A renormalized lower bound for a spin-½ chain with XXZ, ZX and X terms

Each site n ∈ ℤ has a spin ½, with Pauli matrices Xₙ, Yₙ, Zₙ, and

H = Σₙ [−XₙXₙ₊₁Zₙ₊₂ + 0.5 (ZₙXₙ₊₁ + Xₙ)].

Bound the ground-state energy per site, e, by consistent marginals that a matrix-product tensor compresses.

Bounds are rounded outwards (lower ones down, upper ones up). Gaps come from the printed numbers.

Take the matrix-product state with A(↑) = [[15, −3], [3, 2]] and A(↓) = [[−8, −5], [5, −6]]. On the entries 11, 12, 22 of a symmetric M, its transfer map M → ΣAMAᵀ is [[289, −10, 34], [5, 44, 24], [34, −48, 40]], with leading eigenvalue 293.04. Contracting with the left and right fixed points [[0.886, −0.029], [−0.029, 0.114]] and [[0.886, 0.029], [0.029, 0.114]] (shown rounded) gives ⟨XₙXₙ₊₁Zₙ₊₂⟩ = 0.4433, ⟨ZₙXₙ₊₁⟩ = −0.5150 and ⟨Xₙ⟩ = −0.8046, so e ≤ −1.1031. Bond dimension χ = 32 gives e ≤ −1.117767. The best product state found has −1.030878, which puts the correlation energy at about 0.086889. Gaps to −1.117767, in brackets below, are fractions of that.

Minimizing the energy over density matrices of a window whose left and right marginals agree gives e ≥ −1.351 on 3 sites (268%), −1.156 on 4 (44%), −1.128 on 5 (12%), −1.1252 on 6 (8.6%) and −1.1194 on 7 (1.9%), the last in 2 s.

Beyond six sites, keep only ω = (1⊗W⊗1)ρ(1⊗W⊗1)ᵀ, of side 4χ², where W sends the inner spins to the product of their matrices: ↑↑ → [[216, −51], [51, −5]], ↑↓ → [[−135, −57], [−14, −27]], ↓↑ → [[−135, 14], [57, −27]], ↓↓ → [[39, 70], [−70, 11]], and so on. If R and L multiply in one more spin's matrix on the right and on the left, the next length's ω′ ⪰ 0 has tr_right ω′ = (1⊗R)ω(1⊗R)ᵀ and tr_left ω′ = (L⊗1)ω(L⊗1)ᵀ. The true state meets all these conditions whatever the tensor, so each entry below is a lower bound on e. A column ends when it stalls, closes the gap or grows costly.

sites | side of ρ | the tensor above | a χ = 3 tensor with energy −1.11705 | a χ = 4 tensor with energy −1.11755
8 | 256 | −1.11951 (2.0%), 0.3 s | −1.11856 (0.91%), 0.9 s | −1.11843 (0.76%), 4 s
12 | 4096 | −1.1195 (2.0%), 0.6 s | −1.11798 (0.25%), 2 s | −1.117866 (0.11%), 18 s
16 | 65536 | not run | −1.11795 (0.21%), 3 s | −1.117835 (0.078%), 32 s
24 | 2²⁴ | not run | −1.11795 (0.21%), 6 s | −1.117831 (0.074%), 60 s

Compression leaves a gap of 0.000064 at best in this table, 26 times smaller than the 0.001633 of seven full sites. A random χ = 2 tensor gives −1.1226 (5.6%) on 12 sites. Altogether −1.117831 ≤ e ≤ −1.117767. The lower bound comes from the table's entry for 24 sites and χ = 4, and the upper from the state with χ = 32, by separate certificates that are not printed.

uncertified mean | optimum on 24 sites, χ = 4 | a trial state of large χ
XₙXₙ₊₁Zₙ₊₂ | 0.4695 | 0.4693
ZₙXₙ₊₁ | −0.5172 | −0.5172
Xₙ | −0.7794 | −0.7797